Consistent marginals for the spin-½ XXZ chain with a field along x and a three-spin term

Each site n ∈ ℤ has a spin Sₙ of length ½ (ħ = 1), and

H = Σₙ [SˣₙSˣₙ₊₁ + SʸₙSʸₙ₊₁ + 2 SᶻₙSᶻₙ₊₁ − 0.75 Sˣₙ + 0.5 (SˣₙSᶻₙ₊₁Sˣₙ₊₂ + SʸₙSᶻₙ₊₁Sʸₙ₊₂)].

Bound the ground-state energy per site, e, by requiring a cluster's density matrix to look translation invariant.

Gaps and percentages come from the printed, rounded numbers, unless stated otherwise.

On S₁S₂S₃, sharing each term equally among its copies gives

K = (1/2) (Sˣ₁Sˣ₂ + Sʸ₁Sʸ₂ + Sˣ₂Sˣ₃ + Sʸ₂Sʸ₃ + Sˣ₁Sᶻ₂Sˣ₃ + Sʸ₁Sᶻ₂Sʸ₃) + Sᶻ₁Sᶻ₂ + Sᶻ₂Sᶻ₃ − (1/4) (Sˣ₁ + Sˣ₂ + Sˣ₃),

whose translates add up to H. The lowest of the 8 levels of K is −0.81013. So e ≥ −0.8102 (bounds are verified and rounded outwards). Averaged over translations, the true state has the same reduced density matrix (marginal) on S₁S₂ and S₂S₃, and minimizing ⟨K⟩ under that condition raises the bound to −0.7329. To see what matters, each row below requires one more operator to have the same mean on all its copies in the cluster. Each was picked for its gain and simplicity, from up to 13 tried at that step. Any last rows that gained almost nothing are left out.

operator | copies' means in the previous optimal density matrix | e ≥ | part of the full gain so far
Sˣₙ | 0.29, −0.11, 0.29 | −0.7484 | 80%
Sᶻₙ | −0.29, 0.17, −0.29 | −0.7340 | 99%

The multipliers of these conditions add terms that cancel between translates. Rounded, they give the certificate

K′ = 0.5 (Sˣ₁Sˣ₂ + Sʸ₁Sʸ₂) + 0.5 (Sˣ₂Sˣ₃ + Sʸ₂Sʸ₃) + Sᶻ₁Sᶻ₂ + Sᶻ₂Sᶻ₃ − 0.1 Sˣ₁ − 0.55 Sˣ₂ − 0.1 Sˣ₃ + 0.5 (Sˣ₁Sᶻ₂Sˣ₃ + Sʸ₁Sᶻ₂Sʸ₃) − 0.02 Sᶻ₁ + 0.04 Sᶻ₂ − 0.02 Sᶻ₃.

The lowest of the 8 levels of K′ is −0.736204. So e ≥ −0.7363. The last row's −0.7340 uses the multipliers before rounding, and the full −0.7329 uses all the conditions, in separate certificates.

On S₁…S₄, equal shares give −0.7310, and equal marginals on S₁S₂S₃ and S₂S₃S₄ give −0.6900.

operator | copies' means in the previous optimal density matrix | e ≥ | part of the full gain so far | lost if only this row is dropped (from unrounded values)
SᶻₙSᶻₙ₊₁ | −0.24, −0.13, −0.24 | −0.7002 | 75% | 2%
Sˣₙ | 0.15, 0.02, 0.02, 0.15 | −0.6923 | 94% | 18%
Sᶻₙ | 0.003, −0.014, −0.014, 0.003 | −0.6920 | 95% | 1%
SʸₙSʸₙ₊₁ | −0.138, −0.133, −0.138 | −0.6915 | 96% | 1%

Rounded, the multipliers of these conditions give

K″ = 0.35 (Sˣ₁Sˣ₂ + Sʸ₁Sʸ₂) + 0.3 (Sˣ₂Sˣ₃ + Sʸ₂Sʸ₃) + 0.35 (Sˣ₃Sˣ₄ + Sʸ₃Sʸ₄) + 0.5 Sᶻ₁Sᶻ₂ + Sᶻ₂Sᶻ₃ + 0.5 Sᶻ₃Sᶻ₄ − 0.15 Sˣ₁ − 0.225 Sˣ₂ − 0.225 Sˣ₃ − 0.15 Sˣ₄ + 0.25 (Sˣ₁Sᶻ₂Sˣ₃ + Sʸ₁Sᶻ₂Sʸ₃) + 0.25 (Sˣ₂Sᶻ₃Sˣ₄ + Sʸ₂Sᶻ₃Sʸ₄) + 0.05 Sᶻ₁ − 0.05 Sᶻ₂ − 0.05 Sᶻ₃ + 0.05 Sᶻ₄ − 0.1 Sʸ₁Sʸ₂ + 0.2 Sʸ₂Sʸ₃ − 0.1 Sʸ₃Sʸ₄.

The lowest of the 16 levels of K″ is −0.6937. So e ≥ −0.6937. The last row's −0.6915 uses the multipliers before rounding, and the full −0.6900 uses all the conditions, in separate certificates.

Matrix-product states of bond dimension χ give e ≤ −0.644 (χ = 2) and −0.648 (χ = 4 to 32). The best product state found has −0.548, so the correlation energy is about 0.100. The table's three lower bounds impose no condition, equal means for the terms of H, and equal marginals. The gap from the third to −0.648 is given relative to the correlation energy.

cluster | states | no condition | terms of H | marginals | gap | time
S₁S₂S₃ | 8 | −0.8102 | −0.7484 | −0.7329 | 85% | 0.4 s
S₁…S₄ | 16 | −0.7310 | −0.6922 | −0.6900 | 42% | 0.02 s
S₁…S₅ | 32 | −0.734 | −0.685 | −0.683 | 35% | 0.03 s
S₁…S₆ | 64 | −0.6914 | −0.666 | −0.665 | 17% | 0.2 s
S₁…S₇ | 128 | −0.701 | −0.665 | −0.665 | 17% | 3 s

Hence −0.665 ≤ e ≤ −0.648. The lower bound comes from the marginals on S₁…S₇, by a separate certificate that is not printed. On S₁…S₇, operators outside H add nothing to the digits of −0.665.

uncertified mean | optimum on 3 spins | on 7 | trial state
SˣₙSˣₙ₊₁ + SʸₙSʸₙ₊₁ | −0.253 | −0.230 | −0.197
SᶻₙSᶻₙ₊₁ | −0.190 | −0.190 | −0.194
Sˣₙ | 0.118 | 0.072 | 0.084
SˣₙSᶻₙ₊₁Sˣₙ₊₂ + SʸₙSᶻₙ₊₁Sʸₙ₊₂ | −0.021 | −0.003 | −0.003
Sᶻₙ | −0.026 | −0.006 | −0.008

The optimum has entropy 0.55 bits on S₁S₂S₃ but 1.07 on S₁S₂, a drop that no translation-invariant state can have. On S₁…S₇ the drop is 0.98 bits.